Three bosons in a tilted lattice of four wells, in one dimension

Three bosons (ħ = m = 1) move in the continuum between hard walls at x = ±8, in the potential v(x) = cos(πx/2) + 0.5x. They have the softened dipolar repulsion w(r) = 2/(r² + 0.5625)^(3/2). E is the lowest level, and E′ the second level.

Bounds, including those on one-particle levels and Onsager's cost, are rounded outwards (lower ones down, upper ones up). Gaps come from the printed numbers.

The lowest one-particle levels are:
orbital | free wavenumber | energy to first order in v | certified at least
1 | (1/16)π | 0.019 + 0 | −3.338
2 | (1/8)π | 0.077 + 0 | −1.924
3 | (3/16)π | 0.173 + 0 | −1.393
4 | (1/4)π | 0.308 − 0.500 | −0.662
5 | (5/16)π | 0.482 + 0 | −0.019
Dropping w gives E ≥ −3 × 3.338 = −10.014.

Onsager: w is positive definite, so the three particles with countercharges 0.6, 0.7 and 0.4 at −6.75, −5.5 and −2.25 have energy ≥ 0, self-terms included. In place of their repulsion, v gains 0.6w(|x + 6.75|) + 0.7w(|x + 5.5|) + 0.4w(|x + 2.25|), at a cost of ½(3 + 0.6² + 0.7² + 0.4²)w(0) + 0.42w(1.25) + 0.28w(3.25) + 0.24w(4.5) ≤ 9.797. The new levels give E ≥ −3 × 0.507 − 9.797 = −11.318, worse than dropping w.

A preliminary trial state gives E ≤ −6.1. Bazley's inequality w ≥ P[P(w + c)⁻¹P]⁻¹P − c holds for any projection P and shift c > 0. If P keeps the orbital products with energy under the cutoff −6.1 + 3c, all others stay at or above −6.1, and a finite matrix gives the bound. Projected singly, the pairs in the orbitals (1,1,1), even or odd under exchange, would trade means for harmonic means:
pair | number | ⟨w⟩ | 1/⟨1/(w + 0.3)⟩ − 0.3
(1,1) even | 3 | 2.502 | 1.499
First order is about −10.014 + 3 × 2.502 ≈ −2.508. The cutoff −5.2 keeps 15 states and gives −6.274. The best trial state's main configurations in the first eight orbitals have these uncertified weights.
orbitals | energy | in that matrix's lowest state | in the best trial state
(1,1,3) | −2 × 3.338 − 1.393 = −8.069 | 0.8789 | 0.7537
(2,2,3) | −2 × 1.924 − 1.393 = −5.241 | 0.0646 | 0.0930
(1,3,4) | −3.338 − 1.393 − 0.662 = −5.393 | 0.0165 | 0.0552
(1,3,5) | −3.338 − 1.393 − 0.019 = −4.750 | left out | 0.0233
(1,1,2) | −2 × 3.338 − 1.924 = −8.600 | 0.0174 | 0.0148
(1,2,3) | −3.338 − 1.924 − 1.393 = −6.655 | 0.0022 | 0.0120
(1,1,4) | −2 × 3.338 − 0.662 = −7.338 | 0.0099 | 0.0096
all others | – | 0.0105 | 0.0384

Rayleigh–Ritz gives upper bounds, and gaps are relative to w's effect, 3.90.
c | cutoff | states | lower | upper | gap | time
0.3 | −5.2 | 15 | −6.28 | −5.91 | 9.5% | 30 ms
1 | −3.1 | 42 | −6.151 | −6.095 | 1.4% | 30 ms
2 | −0.1 | 129 | −6.123 | −6.111 | 0.31% | 50 ms
3 | 2.9 | 312 | −6.1173 | −6.1137 | 0.092% | 80 ms
5 | 8.9 | 990 | −6.11531 | −6.11470 | 0.016% | 0.54 s
At the fixed cutoff 2.9, c = 0.15 gives −6.1275, c = 1.5 gives −6.1192, c = 3 gives −6.1173 and c = 3.3 gives only the omitted states' 2.9 − 3 × 3.3 = −7. Altogether −6.11531 ≤ E ≤ −6.11470.

The same method encloses the other states.
state | bound without w | main orbitals and weight | lower | upper | minus E
second level | −8.600 | (1,1,4), 46% | −5.1196 | −5.1184 | [0.99510, 0.99691]
third level | −8.069 | (1,2,3), 47% | −4.83819 | −4.83753 | [1.27651, 1.27778]

Other repulsions give:
w | E | E′ − E
0.2/(r² + 0.5625)^(3/2) | [−9.28583, −9.28534] | [1.36194, 1.36433]
0.5/(r² + 0.5625)^(3/2) | [−8.3017, −8.2934] | [0.8283, 0.8405]
1/(r² + 0.5625)^(3/2) | [−6.9869, −6.9771] | [0.1191, 0.1409]
3/(r² + 0.5625)^(3/2) | [−5.56322, −5.56299] | [1.11236, 1.11303]